The dipole moment μ_z of acridone from density matrices under an energy cap

Acridone, C₁₃H₉NO, has the SMILES O=c1c2ccccc2[nH]c2ccccc12, whose order numbers its heavy atoms. It is held planar, with these (y, z) in Å and their images under y → −y: O1 (0, 2.75), C2 (0, 1.51), C3 (1.25, 0.73), C4 (2.50, 1.38), C5 (3.68, 0.66), C6 (3.64, −0.75), C7 (2.42, −1.42), C8 (1.22, −0.69), N9 (0, −1.34). Hydrogens lie on the outer bisectors, with C–H = 1.09 Å and N–H = 1.01 Å. Ĥ is the Coulomb Hamiltonian of 8 of its 16 valence π electrons (94 electrons in all are frozen) in 8 orbitals: π₅² π₆² π₇² π₈² of Hartree–Fock (RHF) in 6-31G, and the lowest 4 of the 7 virtual π combinations closest to the STO-3G space. Its rounded integrals define a finite-basis problem, not the continuum one. Energies are in mEh, with totals counted from E(RHF) = −626.641 Eh. The Fock levels are π₅ −356 (15% each on C14 and C4), π₆ −351 (17% on O1), π₇ −343 (17% each on C15 and C3), π₈ −288 (21% on N9), π₉ 137 (21% on C2), π₁₀ 194 (16% each on C10 and C8), π₁₁ 221 (17% each on C14 and C4) and π₁₂ 254 (15% each on C10 and C8). Percentages are uncertified weights of orbitals on atoms and, below, of vectors in excitations i → a of the RHF determinant (only the largest are listed).

ψ is the lowest of 900 ¹A₁ states (in C₂v), and A is the dipole moment μ_z, Σqz over all charges q, about the centre of nuclear charge (in D). Operators are projected on these states. Enclose ⟨A⟩ in ψ by semidefinite programs over the 580 elements of the one- and two-electron density matrices, given the electron number N, the spin S and an upper bound U on the energy. Bounds are rounded outwards. Widths are taken from the printed bounds; other table entries, intermediate steps and diagnostics use unrounded values.

The one-electron matrix of A has the rounded eigenvalues −6.22, −2.88, −2.67, −2.23, 3.4, 4.01, 4.15, 4.5, and the frozen electrons add −8.34. Filling the unrounded ones from either end with 4 pairs gives A₋ = −36.4 ≤ A ≤ A₊ = 23.8. Shell by shell, RHF gives −8.337 (frozen electrons) + 2×0.622 (π₅) − 2×1.145 (π₆) + 2×0.894 (π₇) + 2×1.031 (π₈) ≈ −5.53. Every state has ⟨O†O⟩ ≥ 0 for O ~ aa (D), a†a† (Q) and a†a (G), and ⟨O†O + OO†⟩ ≥ 0 for aaa (T1) and a†aa (T2). For O ~ a†a that keep its spin and spatial symmetry, the eigenstate ψ also obeys 12 Brillouin equations ⟨[Ĥ, O]⟩ = 0 (B) and, being the lowest, stability, ⟨[O†, [Ĥ, O]]⟩ ≥ 0 (St). So ⟨A⟩ lies between the extremes of A over all density matrices that pass these tests and have ⟨Ĥ⟩ ≤ U; no gap is needed. With U = −52.89, from full CI, verified dual solutions give these intervals, whose widths are in units of 0.0440, the distance from RHF's −5.5335 to the uncertified true −5.4895:
conditions | largest block | seconds | energy ≥ | ⟨A⟩ | width
D and occupations ≤ 2 | 20 | 0.94 | −1763 | [−36.4, 23.8] | 1400
DQ | 20 | 1.1 | −678 | [−17.2, 4.9] | 500
DQG | 32 | 3.1 | −60.2 | [−7.8, −3.2] | 100
DQG + B | 32 | 2.6 | −60.2 | [−6.02, −5.10] | 21
DQG + T1 + T2 | 256 | 110 | −53.08 | [−5.86, −5.13] | 17
DQG + T1 + T2 + B | 256 | 85 | −53.08 | [−5.56, −5.43] | 3.0

B removes 80% of the DQG width. It cannot raise the energy bound, since the relaxed set is closed under orbital rotations. T1 and T2 take the distance from that bound to U from 7.31 to 0.19, for which a square-root law predicts a width of 4.6×√(0.19/7.31) ≈ 0.74; it is 0.73. Keeping occupations between 0 and 2, DQG + B gives [−6.3, −4.9] without D, [−6.3, −4.9] without Q and [−14.0, 0.8] without G.

On states of this N and S, with the squares O†O sorted by O's spin, the DQG certificates read, with rounded multipliers, A + 7.8 ⪰ 0.155(U − Ĥ) + squares, whose mean in ψ includes 58% from singlet G, 20% from triplet G and 9.7% from singlet Q; and −3.2 − A ⪰ 0.152(U − Ĥ) + squares, whose mean in ψ includes 56% from singlet G, 20% from triplet G and 12% from singlet D. DQG's extreme one-electron density matrices (uncertified) differ most in:
element | of A | at the minimum | in ψ | at the maximum
π₈–π₉ | 4.05 | −0.127 | 0.008 | 0.119
π₅–π₁₁ | 3.25 | −0.074 | −0.012 | 0.047
π₇–π₁₀ | 3.36 | −0.041 | 0.013 | 0.077
π₆–π₁₂ | 3.09 | −0.056 | −0.007 | 0.051
The minimum has |⟨[Ĥ, O]⟩| = 100 for the rotation of π₈ into π₉, and a violated doublet T2 condition, led by a†(π₁₁) a(π₉) a(π₈). The maximum has |⟨[Ĥ, O]⟩| = 97 for the rotation of π₈ into π₉, and a violated doublet T2 condition, led by a†(π₁₀) a(π₁₂) a(π₈).

Looser caps give these intervals, beside the extremes over genuine states under the same cap:
cap U | all ¹A₁ states (uncertified) | DQG | DQG + B | DQG + B + St
none | – | [−36.4, 23.8] | [−23.8, 12.0] | [−16.8, 4.6]
0 (RHF) | [−11.6, 0.5] | [−12.1, 0.9] | [−7.4, −4.1] | [−7.4, −4.1]
−50.0 (CISD) | [−6.9, −4.1] | [−8.3, −2.8] | [−6.2, −5.0] | [−6.2, −5.0]
−52.89 (full CI) | [−5.56, −5.42] | [−7.8, −3.2] | [−6.02, −5.10] | [−6.02, −5.10]

Under the RHF and CISD caps, DQG + B gives a narrower interval than perfect knowledge of which density matrices belong to states would. With no cap, B and St leave 36% of DQG's interval, and B alone 59%. Every interval contains the RHF value, −5.533, so the direction of the correlation shift is not decided. ⟨A⟩ is negative, as DQG is the first to prove.